Is Seidl's plan optimal for three electrons with a softened Coulomb repulsion?

On a continuous line, the unit cells from x = 0 to 12 have constant densities ρ = A 0.1, B 0.15, C 0.25, D 0.3, E 0.35, F 0.35, G 0.35, H 0.35, J 0.3, K 0.25, L 0.15, M 0.1. Pairs at distance d repel with w = 1/√(d² + 6.25). V is the least mean repulsion of any plan, a joint distribution of the 3 positions with density ρ.

Bounds on V are rounded outwards (lower ones down, upper ones up), and percentages come from the printed numbers. Numbers after “at least” are rounded down, and those after “within” up, as is the constant κ.

With ∫xρ = 18 and ∫x²ρ = 132.00, the mean d² of a pair is at most (132.00 − 324/3) = 24.0, which would need a fixed centre of mass. As w is falling and convex in d², V ≥ 0.545.

The running totals of ρ are 0.1, 0.25, 0.5, 0.8, 1.15, 1.5, 1.85, 2.2, 2.5, 2.75, 2.9, 3. Seidl's plan puts particles where they reach t, t + 1 and t + 2, for t uniform in (0, 1), moving linearly through
t | positions | repulsion, at the unrounded positions
0 | 0, 4.57, 7.43 | 0.583
0.1 | 1, 4.86, 7.71 | 0.621
0.15 | 1.33, 5, 7.86 | 0.632
0.2 | 1.67, 5.14, 8 | 0.644
0.25 | 2, 5.29, 8.17 | 0.655
0.5 | 3, 6, 9 | 0.666
0.75 | 3.83, 6.71, 10 | 0.655
0.8 | 4, 6.86, 10.33 | 0.644
0.85 | 4.14, 7, 10.67 | 0.632
0.9 | 4.29, 7.14, 11 | 0.621
1 | 4.57, 7.43, 12 | 0.583
Integrating over t gives V ≤ 0.6416394. The plan would be optimal if w were convex in d, but w is concave below d ≈ 1.77. The tangent at d = 3.19 stays under w down to 0, and using it on that stretch makes w convex and gives V ≥ 0.6410553. The two differ because neighbours come within 2.86.

A plan on cell centres becomes a continuous one, with the same distances, when all particles slide together across their cells. This one gives V ≤ 0.6482:
probability | cells | d | repulsion, rounded
0.1 | AEH | 4, 7, 3 | 0.2120 + 0.1345 + 0.2561 = 0.6026
0.05 | BEH | 3, 6, 3 | 0.2561 + 0.1538 + 0.2561 = 0.6660
0.05 | BFH | 4, 6, 2 | 0.2120 + 0.1538 + 0.3123 = 0.6781
0.05 | BFJ | 4, 7, 3 | 0.2120 + 0.1345 + 0.2561 = 0.6026
0.25 | CFJ | 3, 6, 3 | 0.2561 + 0.1538 + 0.2561 = 0.6660
0.25 | DGK | 3, 6, 3 | 0.2561 + 0.1538 + 0.2561 = 0.6660
0.05 | DGL | 3, 7, 4 | 0.2561 + 0.1345 + 0.2120 = 0.6026
0.05 | EGL | 2, 6, 4 | 0.3123 + 0.1538 + 0.2120 = 0.6781
0.05 | EHL | 3, 6, 3 | 0.2561 + 0.1538 + 0.2561 = 0.6660
0.1 | EHM | 3, 7, 4 | 0.2561 + 0.1345 + 0.2120 = 0.6026

For a lower bound, take any plan and round each coordinate up or down at random, independently and without bias, to a mesh of spacing h. That adds a variance of h²/6 on average, so if w″ ≤ κ the repulsion rises by at most κh²/6 for each pair, or κh²/2 in all. Here w″ peaks at d² = 9.375, and κ = 0.013 suffices. Whatever the plan, each cell's weight goes equally to its ends, giving node occupations m. So for any potential u on the nodes, the rounded plan costs at least the mesh bound, Σmu + min(repulsion − Σu), minimized over all their configurations. For h = 1, with an optimal u rounded:
x = 0, 1, 2, 3, 4, 5, 6, 7, 8, 9, 10, 11, 12: m = 0.05, 0.125, 0.2, 0.275, 0.325, 0.35, 0.35, 0.35, 0.325, 0.275, 0.2, 0.125, 0.05; u = 0, 0.0483, 0.1117, 0.1751, 0.2507, 0.3222, 0.3344, 0.3222, 0.2507, 0.1751, 0.1117, 0.0483, 0
Rounded down, Σmu is 0.65859 and the minimum is −0.01864, with particles at 0, 5 and 7.

Finer meshes, with upper bounds from sliding plans across cells of side h (the best of which stands for V in gap/V), give
h | nodes | mesh bound | κh²/2, rounded up | V ≥ | V ≤ | gap/V | time
1 | 13 | 0.6399 | 0.0065 | 0.6334 | 0.6482 | 2.3% | <0.01 s
1/2 | 25 | 0.64204 | 0.00163 | 0.64041 | 0.64297 | 0.40% | <0.01 s
1/4 | 49 | 0.64169 | 0.00041 | 0.64128 | 0.64208 | 0.12% | 0.02 s
1/8 | 97 | 0.641621 | 0.000102 | 0.641519 | 0.641752 | 0.036% | 0.05 s
1/16 | 193 | 0.641646 | 0.000026 | 0.641620 | 0.641661 | 0.0064% | 0.4 s
1/32 | 385 | 0.6416402 | 0.0000064 | 0.6416338 | 0.6416462 | 0.0019% | 4 s

The best of these bounds are 0.6416338 ≤ V ≤ 0.6416394, so Seidl's plan is within 0.00088%, but not proved optimal. Changing the range in w = 1/√(d² + s), and taking the better of the mesh h = 1/16 and the bounds from Seidl's plan:
s | V ≥ | V ≤ | Seidl's plan | which is
1 | 0.7602 | 0.7603 | 0.7603 | optimal, as the tangent at d = 1.28 leaves w unchanged at all its distances
2.25 | 0.7252 | 0.7253 | 0.7253 | optimal, as the tangent at d = 1.91 leaves w unchanged at all its distances
16 | 0.52222 | 0.52225 | 0.52401 | too high by at least 0.33%
56.25 | 0.3430 | 0.3431 | 0.3468 | too high by at least 1.0%